Three different atoms in a one-dimensional trap

Atoms A, B and C of masses 3, 3 and 1 move on a continuous line, each in a harmonic trap with ħ = ω = 1. Pairs repel by gδ(x − x′), with g(AB) = 3, g(AC) = 1 and g(BC) = 3. E is the lowest level of odd parity of the internal motion, without the centre of mass's ½.

Bounds are rounded outwards (lower ones down, upper ones up). Gaps come from the printed numbers.

In mass-scaled coordinates this is a plane oscillator, where a pair of reduced mass μ makes a δ line of strength γ = g√μ: 3√(3/2) = 3.6742 for AB, 1√(3/4) = 0.86603 for AC and 3√(3/4) = 2.5981 for BC. Each ordering fills a wedge of angle φ, with cos²φ = (3/2) × (3/4)/3² = 1/8 (69.295°) for BAC, cos²φ = (3/2) × (3/4)/3² = 1/8 (69.295°) for ABC and cos²φ = (3/4) × (3/4)/1² = 9/16 (41.410°) for ACB. Free levels are 2, 2, 4, 4, 4, 4, 6, 6, …, and hard cores on all three pairs give 1 + 180°/69.295° in BAC, so 2 ≤ E ≤ 3.598.

In the free states with (1, 0) and (0, 1) quanta along and across AB, √π V = 3.6742 × [[1, 0], [0, 0]] + 0.86603 × [[1/8, 0.3307], [0.3307, 7/8]] + 2.5981 × [[1/8, −0.3307], [−0.3307, 7/8]] ≈ [[4.107, −0.573], [−0.573, 3.031]], with eigenvalues 2.783 and 4.355, so first order estimates 2 + 2.783/√π = 3.570.

Weinstein weakens each line by letting it act on only n Hermite modes. With G their free resolvent, each negative eigenvalue of 1/γ + G(ε) is a level lifted above ε. Take ε = 2.8 and the mode x exp(−x²/2), which leaves 1.3 for the motion across. On one line G = Γ(−0.4)/2Γ(0.1) = −0.1957. Between lines whose directions differ by θ, √π G = Σⱼ C(2j, j) 4⁻ʲ cos²ʲ⁻¹θ (cos²θ − 2j sin²θ)/(2j + 2 − ε):
AB and AC, θ = 69.295°: √(1/8) × [−1/0.8 − (13/16)/1.2 − (81/512)/3.2 − (205/8192)/5.2 − 0.00367/7.2 + …], so the whole series gives G = −0.3953
AB and BC, θ = 69.295°: √(1/8) × [−1/0.8 − (13/16)/1.2 − (81/512)/3.2 − (205/8192)/5.2 − 0.00367/7.2 + …], so G = −0.3953
AC and BC, θ = 180° − 41.410°: −√(9/16) × [−1/0.8 − (5/32)/1.2 − (513/2048)/3.2 − 0.204/5.2 − 0.143/7.2 + …], so G = 0.6512.
On AB, AC and BC, 1/γ + G = [[0.2722 − 0.1957, −0.3953, −0.3953], [−0.3953, 1.1547 − 0.1957, 0.6512], [−0.3953, 0.6512, 0.3849 − 0.1957]], with eigenvalues −0.295, −0.012 and 1.53. Of two free levels under 2.8, none can stay, so E ≥ 2.8. At 2.85, [[0.130, −0.387, −0.387], [−0.387, 1.013, 0.623], [−0.387, 0.623, 0.243]] lifts one of two, too few.

Rayleigh–Ritz with polynomials in each wedge's polar coordinates gives upper bounds. Gaps are relative to the shift from 2, about 0.820.
n | trial functions | lower | upper | gap | time
1 | 6 | 2.80 | 3.00 | 24% | 0.10 s
2 | 18 | 2.8190 | 2.8220 | 0.37% | 0.15 s
4 | 60 | 2.82009 | 2.82028 | 0.023% | 0.16 s
8 | 126 | 2.820237 | 2.820266 | 0.0035% | 0.27 s
16 | 270 | 2.8202599 | 2.8202648 | 0.00060% | 0.52 s
32 | 432 | 2.82026386 | 2.82026475 | 0.00011% | 1.3 s
So 2.82026386 ≤ E ≤ 2.82026475. Eight modes give 2.111 without AB (whose trial ⟨V⟩ is 0.108), 2.417 without AC (whose trial ⟨V⟩ is 0.271) and 2.272 without BC (whose trial ⟨V⟩ is 0.046).

The same methods enclose the other low levels of this symmetry.
level | free | bounds (lower at n = 8) | all cores hard
second | 2 | [3.094525, 3.094567] | 1 + 180°/69.295° ≈ 3.598 in ABC
third | 4 | [4.247289, 4.247295] | 1 + 180°/41.410° ≈ 5.347 in ACB
fourth | 4 | [4.753957, 4.754047] | 3 + 180°/69.295° ≈ 5.598 in BAC
fifth | 4 | [5.01761, 5.01777] | 3 + 180°/69.295° ≈ 5.598 in ABC
sixth | 4 | [5.277704, 5.277706] | 1 + 360°/69.295° ≈ 6.195 in BAC

Scaling all couplings:
g(AB), g(AC), g(BC) | lower at n = 16 | upper
0.3, 0.1, 0.3 | 2.1441600 | 2.1441601
1.5, 0.5, 1.5 | 2.5397721 | 2.5397738
6, 2, 6 | 3.1039020 | 3.1039111
30, 10, 30 | 3.481202 | 3.481217